Where Temple's bound loses for ¹Σ⁺ and ³Σ⁺ in Be₂H⁷⁺ (line with spacings R and 2R, R = 0.8 bohr)

Two electrons move in the continuum around fixed nuclei: Be(1), H and Be(2) lie on a line in that order, with spacings R and 2R, where R = 0.8. In atomic units Ĥ = h₁ + h₂ + 1/r₁₂, with h = −∇²/2 − 4/r_Be(1) − 1/r_H − 4/r_Be(2). Energies omit the nuclear repulsion, 4/0.8 + 4/1.6 + 16/2.4 ≈ 14.167. The point group is C∞v, of whose rotations about the z axis only multiples of 45° are used to sort the states. In each of the sectors ¹Σ⁺ (totally symmetric) and ³Σ⁺, the levels are E₀ ≤ E₁ ≤ …, with each multiplet counted once. How is a trial function's residual spread over kinetic energy, and what does weighting it gain?

Bounds are rounded outwards (lower ones and ρ down, upper ones up), and gaps and percentages come from the printed numbers. Gaps, w and w·m are rounded up, and shares of ‖r‖² down.

Certified lower bounds on the levels of h include −10.965 (1σ), −10.306 (2σ) and −5.932 (3σ). Their sums bound the levels of Ĥ, as the repulsion is positive. Bazley's projection, 1/r₁₂ ≥ (Q r₁₂ Q)⁻¹ with Q spanned by the pairs of 25 orbitals, restores part of it:

sector | some low configurations without repulsion | Bazley's E₀ ≥ | Bazley's E₁ ≥
¹Σ⁺ | (1σ)² −21.930, 1σ 2σ −21.271, (2σ)² −20.612 | −20.844 | −19.833
³Σ⁺ | 1σ 2σ −21.271, 1σ 3σ −16.897, 2σ 3σ −16.238 | −20.844 | −16.042

For a normalized ψ of K symmetrized correlated Gaussians, λ = ⟨Ĥ⟩ is an upper bound and r = (Ĥ − λ)ψ is the residual. If λ < ρ ≤ E₁, then (Ĥ − E₀)(Ĥ − ρ) ≥ 0, which gives Temple's E₀ ≥ λ − ‖r‖²/(ρ − λ). Even with half its kinetic energy, h is certified to stay above −23. So with T the electrons' kinetic energy and any s > 0, Ĥ + c ≥ (T + s)/2 for c = 46 + s/2. Dividing the product by Ĥ + c discounts the residual's short wavelengths, and gives the weighted bound E₀ ≥ λ − μ(ρ + c)/(ρ − λ) for a certified μ ≥ 2⟨r|(T + s)⁻¹|r⟩. Both norms are rounded up far enough to cover the rounding of λ.

Both norms come from m(t) = ⟨r|exp(−tT)|r⟩, in which kinetic energies above about 1/t are damped: ‖r‖² = m(0), and μ must be at least 2∫exp(−st)m(t)dt over t > 0. That integrand is convex, so trapezoids overestimate it, and any μ ≥ Σ w·m will do. The weight w is exp(−st) times the lengths of the intervals beside t, with 2/s for the unbounded one. Each sector's first table has m for several bases, and that sum for the largest, all rounded up. Its second compares some smaller bases' gaps with their error, estimated by the height δ of their λ above the best one.

¹Σ⁺ has ρ = −19.833, s = 10 and c = 51:

t | m, K = 16 | m, K = 64 | m, K = 256 | w | w·m
0 | 40.7 | 6.82 | 1.19 | 2.00×10⁻⁷ | 2.38×10⁻⁷
2×10⁻⁷ | not computed | not computed | 0.0641 | 1.00×10⁻⁶ | 6.41×10⁻⁸
1×10⁻⁶ | not computed | not computed | 0.00996 | 4.80×10⁻⁶ | 4.79×10⁻⁸
5×10⁻⁶ | not computed | 0.680 | 0.00288 | 1.90×10⁻⁵ | 5.48×10⁻⁸
2×10⁻⁵ | 19.9 | 0.217 | 0.00129 | 9.50×10⁻⁵ | 1.23×10⁻⁷
0.0001 | 7.49 | 0.0695 | 0.000540 | 0.000480 | 2.60×10⁻⁷
0.0005 | 1.55 | 0.0204 | 0.000194 | 0.00190 | 3.69×10⁻⁷
0.002 | 0.456 | 0.00561 | 6.42×10⁻⁵ | 0.00932 | 5.99×10⁻⁷
0.01 | 0.0943 | 0.00122 | 1.12×10⁻⁵ | 0.0435 | 4.88×10⁻⁷
0.05 | 0.0150 | 0.000173 | 1.07×10⁻⁶ | 0.116 | 1.25×10⁻⁷
0.2 | 0.00223 | 2.75×10⁻⁵ | 9.24×10⁻⁸ | 0.0474 | 4.38×10⁻⁹

The sum is at most 2.38×10⁻⁶. With μ = 2.38×10⁻⁶ and λ = −20.8341157 the gap is 2.38×10⁻⁶·31.167/1.0011157 ≤ 0.0000741, against Temple's 1.19/1.0011157 ≤ 1.19. So E₀ ∈ [−20.8341898, −20.8341157].

K | λ | δ | ‖r‖² | μ | Temple gap/δ | weighted gap/δ
4 | −20.481 | 0.353 | 127 | 0.675 | 555 | 92
8 | −20.772 | 0.0621 | 70.9 | 0.117 | 1216 | 63
32 | −20.8330 | 0.00112 | 16.2 | 0.00248 | 14464 | 69

³Σ⁺ has ρ = −16.042, s = 10 and c = 51:

t | m, K = 16 | m, K = 64 | m, K = 256 | w | w·m
0 | 43.9 | 6.16 | 1.17 | 2.00×10⁻⁷ | 2.34×10⁻⁷
2×10⁻⁷ | not computed | not computed | 0.0595 | 1.00×10⁻⁶ | 5.95×10⁻⁸
1×10⁻⁶ | not computed | 1.92 | 0.00710 | 4.80×10⁻⁶ | 3.41×10⁻⁸
5×10⁻⁶ | not computed | 0.480 | 0.00195 | 1.90×10⁻⁵ | 3.71×10⁻⁸
2×10⁻⁵ | 22.8 | 0.141 | 0.000769 | 9.50×10⁻⁵ | 7.31×10⁻⁸
0.0001 | 9.22 | 0.0385 | 0.000331 | 0.000480 | 1.59×10⁻⁷
0.0005 | 1.82 | 0.00999 | 0.000134 | 0.00190 | 2.55×10⁻⁷
0.002 | 0.502 | 0.00299 | 4.51×10⁻⁵ | 0.00932 | 4.21×10⁻⁷
0.01 | 0.0944 | 0.000693 | 7.57×10⁻⁶ | 0.0435 | 3.30×10⁻⁷
0.05 | 0.0121 | 0.000111 | 7.06×10⁻⁷ | 0.116 | 8.19×10⁻⁸
0.2 | 0.00146 | 1.49×10⁻⁵ | 7.69×10⁻⁸ | 0.0474 | 3.65×10⁻⁹

The sum is at most 1.69×10⁻⁶. With μ = 1.70×10⁻⁶ and λ = −20.8336246 the gap is 1.70×10⁻⁶·34.958/4.7916246 ≤ 0.0000125, against Temple's 1.17/4.7916246 ≤ 0.245. So E₀ ∈ [−20.8336371, −20.8336246].

K | λ | δ | ‖r‖² | μ | Temple gap/δ | weighted gap/δ
1 | −18.404 | 2.43 | 148 | 3.49 | 26 | 21
2 | −19.388 | 1.45 | 147 | 2.25 | 30 | 16
4 | −20.481 | 0.353 | 127 | 0.675 | 81 | 15
8 | −20.772 | 0.0616 | 70.9 | 0.117 | 243 | 14
16 | −20.823 | 0.0106 | 43.9 | 0.0213 | 866 | 15

At most 2.72 m(t) of ‖r‖² can lie at kinetic energies T < 1/t, so the rest lies higher. That share is shown for the largest basis, using a lower bound on its ‖r‖². The table also gives the factors by which the error and the two norms fall as K grows, and the enclosure's width relative to the ionization energy (the ion's ground energy, from a separate trial function, less this level's upper bound: −10.958 + 20.834 = 9.876 for ¹Σ⁺, −10.958 + 20.833 = 9.875 for ³Σ⁺).

sector | share of ‖r‖² | K | δ falls by | μ by | ‖r‖² by | width | seconds for the largest basis
¹Σ⁺ | 1 − 2.72·0.0641/1.18 ≥ 85% at T > 5000000 | 4 → 32 | 315 | 272 | 7.8 | 0.00075% | 25
³Σ⁺ | 1 − 2.72·0.0595/1.16 ≥ 86% at T > 5000000 | 4 → 16 | 33 | 32 | 2.9 | 0.00013% | 29